Boundary terms in a cluster bound for the Hubbard model on the three-leg ladder at n = 5/6

Spin-½ electrons move on an infinite one-dimensional lattice with sites A, B and C in each cell. Each cell's bonds, with the far end's cell offset in brackets, are of three types:
  α (legs): A–A(1), C–C(1)
  β (legs): B–B(1)
  γ (rungs): A–B, B–C
Coordination numbers are 3 for A and C, and 4 for B.

  H = −Σ_bonds t T_ij + Σ_sites U d_i,

with T_ij = Σ_σ (c†_iσ c_jσ + h.c.), n_i = n_i↑ + n_i↓ and d_i = n_i↑ n_i↓. Here t = 1 and U = 4. There are n = 5/6 electrons per site, or 5/2 per cell, and e is the ground-state energy per site.

Take the cluster A0 B0 A1 B1 A2 B2, with sites numbered 1 to 6 in that order. Sites are named by position, so B1 is site B of cell 1. Which equalities between the means of equivalent operators raise its lower bound on e most, starting from equal weights?

Bounds are rounded outwards (lower ones down, upper ones up). Gaps and percentages come from the printed numbers.

Averaging a ground state over the lattice's symmetries keeps its energy and gives equivalent terms equal means. The equivalent sites are A ~ C. So if a cluster operator h has the same total coefficient, for each type of term, as one cell of H − μ Σ n_i, then 3e − 2.5μ = ⟨h⟩, which is at least the lowest level λ of h over all sectors of particle number and Sᶻ. Each bound has its own best μ, and a cluster's means refer to a mixture of the lowest states of h with the right density. The cluster has the bonds α 13 35, β 24 46, γ 12 34 56. Equal weights give
  h = −(T_13 + T_35) − 0.5(T_24 + T_46) − (2/3)(T_12 + T_34 + T_56) + (8/3)(d_1 + d_3 + d_5) + (4/3)(d_2 + d_4 + d_6) − μ[(2/3)(n_1 + n_3 + n_5) + (1/3)(n_2 + n_4 + n_6)],
and e ≥ −1.2331 at μ ≈ 0.64. The largest sector has 400 states. Some of the means that should agree are (uncertified)
  d_2 0.105, d_4 0.069;
  T_12 1.113, T_34 0.444;
  n_1 0.840, n_3 0.819;
  n_2 0.857, n_4 0.787.

Upper bounds come from trial states. Uncorrelated sites, filled at random so as to minimize just the on-site terms, have energy 0. A Hartree–Fock state in a tripled cell (local spins up to 0.26, hardly any net spin) gives e ≤ −0.8099. Matrix-product states of bond dimension 16, 40 and 100 give e ≤ −0.8411, −0.8965 and −0.9243. A gap is the distance from a lower bound to −0.9243, relative to the energy 0.9243 gained over the uncorrelated sites.

If operators F and G are equivalent in the lattice, a multiple of F − G may be added to h, and the best one forces ⟨F⟩ = ⟨G⟩. Below, operators are averaged over the permutations generated by (1 5)(2 6). We write S_i for the spin at i, X_ij = Σ_σ (c†_iσ c_jσ + h.c.) n_i,−σ, Y_ij = Σ_σ (c†_iσ c_jσ + h.c.)(n_i,−σ − n_j,−σ)², S_ij = ½ c†_i σ c_j + h.c. (σ being the Pauli matrices) and R_kij = c†_k↑ c†_k↓ (c_i↓ c_j↑ + c_j↓ c_i↑) + h.c. For the five types of operator whose means disagree most, among simple ones on up to three orbitals, imposing just the most violated relation gives
  T_12 − T_34, with mean 0.669: e ≥ −1.1941;
  n_4 T_12 − n_2 T_34, with mean 0.531: e ≥ −1.2171;
  n_3 T_12 − n_1 T_34, with mean 0.515: e ≥ −1.2079;
  Y_12 − Y_34, with mean 0.505: e ≥ −1.1999;
  X_12 − X_34, with mean 0.240: e ≥ −1.2174.
Each step below makes such trials and keeps the best, reoptimizing all coefficients. An arrow is a translation, and ~ another symmetry.
step | F | G | their sites | ⟨F⟩, ⟨G⟩ before | both after | lower bound | its rise as a share of the starting gap
1 | T_12 | T_34 | A0 B0 → A1 B1 | 1.113, 0.444 | 0.867 | −1.1941 | 13%
2 | S_3·S_4 | S_1·S_2 | A1 B1 → A0 B0 | −0.085, −0.149 | −0.117 | −1.1890 | 1.7%
3 | d_3 T_12 | d_1 T_34 | A1 A0 B0 ~ A0 A1 B1 | 0.089, 0.035 | 0.058 | −1.1798 | 3.0%
4 | n_1 T_34 | n_3 T_12 | A0 A1 B1 ~ A1 A0 B0 | 0.752, 0.659 | 0.701 | −1.1751 | 1.5%
5 | X_24 | X_42 | B0 B1 ~ B1 B0 | 0.309, 0.251 | 0.284 | −1.1731 | 0.6%
6 | S_4·S_23 | S_2·S_14 | B1 B0 A1 ~ B0 A0 B1 | −0.181, −0.221 | −0.195 | −1.1711 | 0.6%
7 | R_412 | R_234 | B1 A0 B0 ~ B0 A1 B1 | 0.082, 0.042 | 0.057 | −1.1700 | 0.4%
8 | n_3 n_4 | n_1 n_2 | A1 B1 → A0 B0 | 0.643, 0.587 | 0.606 | −1.1689 | 0.4%
9 | d_4 T_12 | d_2 T_34 | B1 A0 B0 ~ B0 A1 B1 | 0.074, 0.053 | 0.059 | −1.1675 | 0.5%
10 | d_3 T_24 | d_1 T_24 | A1 B0 B1 ~ A0 B0 B1 | 0.065, 0.046 | 0.055 | −1.1654 | 0.7%
11 | R_123 | R_314 | A0 B0 A1 ~ A1 A0 B1 | 0.194, 0.176 | 0.180 | −1.1641 | 0.4%
12 | S_2·S_34 | S_4·S_12 | B0 A1 B1 ~ B1 A0 B0 | −0.063, −0.086 | −0.071 | −1.1633 | 0.3%
13 | T_23 | T_14 | B0 A1 ~ A0 B1 | 0.281, 0.234 | 0.261 | −1.1626 | 0.2%
14 | n_2 T_14 | n_4 T_23 | B0 A0 B1 ~ B1 B0 A1 | 0.104, 0.081 | 0.091 | −1.1619 | 0.2%
15 | d_4 T_13 | d_2 T_13 | B1 A0 A1 ~ B0 A0 A1 | 0.073, 0.061 | 0.068 | −1.1610 | 0.3%

At step 3 the largest mismatch, 0.089 between n_2 T_13 and n_4 T_13, would have gained 0.0009, against 0.0092 for the one kept. Steps 2, 3, 4, 5, 6, 7, 8, 9, 10, 11, 12, 13, 14 and 15 bring in operators that h did not contain. Rounded to three decimals, the final certificate, at μ = 0.705, adds to h
  0.381(T_12 − T_34) + 0.371(S_3·S_4 − S_1·S_2) + 1.457(d_3 T_12 − d_1 T_34) + 0.249(n_1 T_34 − n_3 T_12) + 0.136(X_24 − X_42) + 0.079(S_4·S_23 − S_2·S_14) + 0.156(R_412 − R_234) − 0.205(n_3 n_4 − n_1 n_2) + 0.503(d_4 T_12 − d_2 T_34) + 0.927(d_3 T_24 − d_1 T_24) + 0.449(R_123 − R_314) + 0.423(S_2·S_34 − S_4·S_12) + 0.213(T_23 − T_14) + 0.143(n_2 T_14 − n_4 T_23) + 0.407(d_4 T_13 − d_2 T_13).
With 0, 1, 2, … electrons the lowest levels are about 0.00, −2.37, −4.46, −5.01, −5.246, −5.246, −5.245, −4.39, −3.51, −2.33, −0.88, 3.29, 7.77. The proved minimum gives e ≥ [−5.2456 + 0.705 × 2.5]/3 ≥ −1.1611. A separate certificate, not shown, has less rounded coefficients, and its own minimum over all particle numbers gives −1.1610.

Optimizing the weights of H's terms imposes 5 relations and gives −1.1733. Whole families, with P_ij = c†_i↑ c†_i↓ c_j↓ c_j↑ + h.c., add to that:
family | more relations | lower bound | share of that gap closed
+ S_k·S_ij | 6 | −1.1657 | 3.1%
+ X_ij | 6 | −1.1660 | 2.9%
+ d_k S_i·S_j | 6 | −1.1662 | 2.9%
+ R_kij | 6 | −1.1679 | 2.2%
+ n_k S_i·S_j | 6 | −1.1684 | 2.0%
+ n_i d_j | 6 | −1.1688 | 1.8%
+ d_k T_ij | 6 | −1.1704 | 1.2%
+ n_i n_j | 2 | −1.1708 | 1.0%
+ n_k n_i n_j | 2 | −1.1717 | 0.6%
+ d_i d_j | 2 | −1.1721 | 0.5%
+ n_k T_ij | 6 | −1.1726 | 0.3%
+ S_i·S_j | 2 | −1.1727 | 0.2%
+ P_ij | 2 | −1.1727 | 0.2%
+ the families on up to two orbitals together | 23 | −1.1623 | 4.4%
+ the families on up to three orbitals together | 61 | −1.1560 | 6.9%
The first eight families' largest mismatches at the optimized weights are S_2·S_34 −0.059 against S_4·S_12 −0.088; X_24 0.316 against X_42 0.256; d_1 S_2·S_4 0.005 against d_3 S_2·S_4 −0.001; R_123 0.209 against R_314 0.181; n_2 S_1·S_4 0.036 against n_4 S_2·S_3 0.021; n_2 d_4 0.056 against n_4 d_2 0.047; d_3 T_14 −0.031 against d_1 T_23 −0.040; n_2 n_3 0.674 against n_1 n_4 0.660.
The families Y_ij and T_ij, with three relations in all, gain next to nothing alone and have no row. The last row took 2 s from a warm start, and the 15 chosen relations reach 94% of its gain over their starting point.

The gap 0.2317 of the best bound splits among the terms of H by the difference of their uncertified means:
term | coefficient per site | mean in the bound | in the best trial state | part of the gap
d_i on A and C | 8/3 | 0.09311 | 0.07993 | −0.035
d_i on B | 4/3 | 0.09682 | 0.07578 | −0.028
T_ij on α bonds | −2/3 | 0.99292 | 0.79031 | 0.135
T_ij on β bonds | −1/3 | 0.85934 | 0.58877 | 0.090
T_ij on γ bonds | −2/3 | 0.87742 | 0.77315 | 0.070

Result: −1.1560 ≤ e ≤ −0.9243, a gap of 25%. The lower bound comes from adding the families on up to three orbitals together, by a separate certificate that is not shown. The best mean-field energy found, −0.8099, is too high by 0.1144 to 0.3461.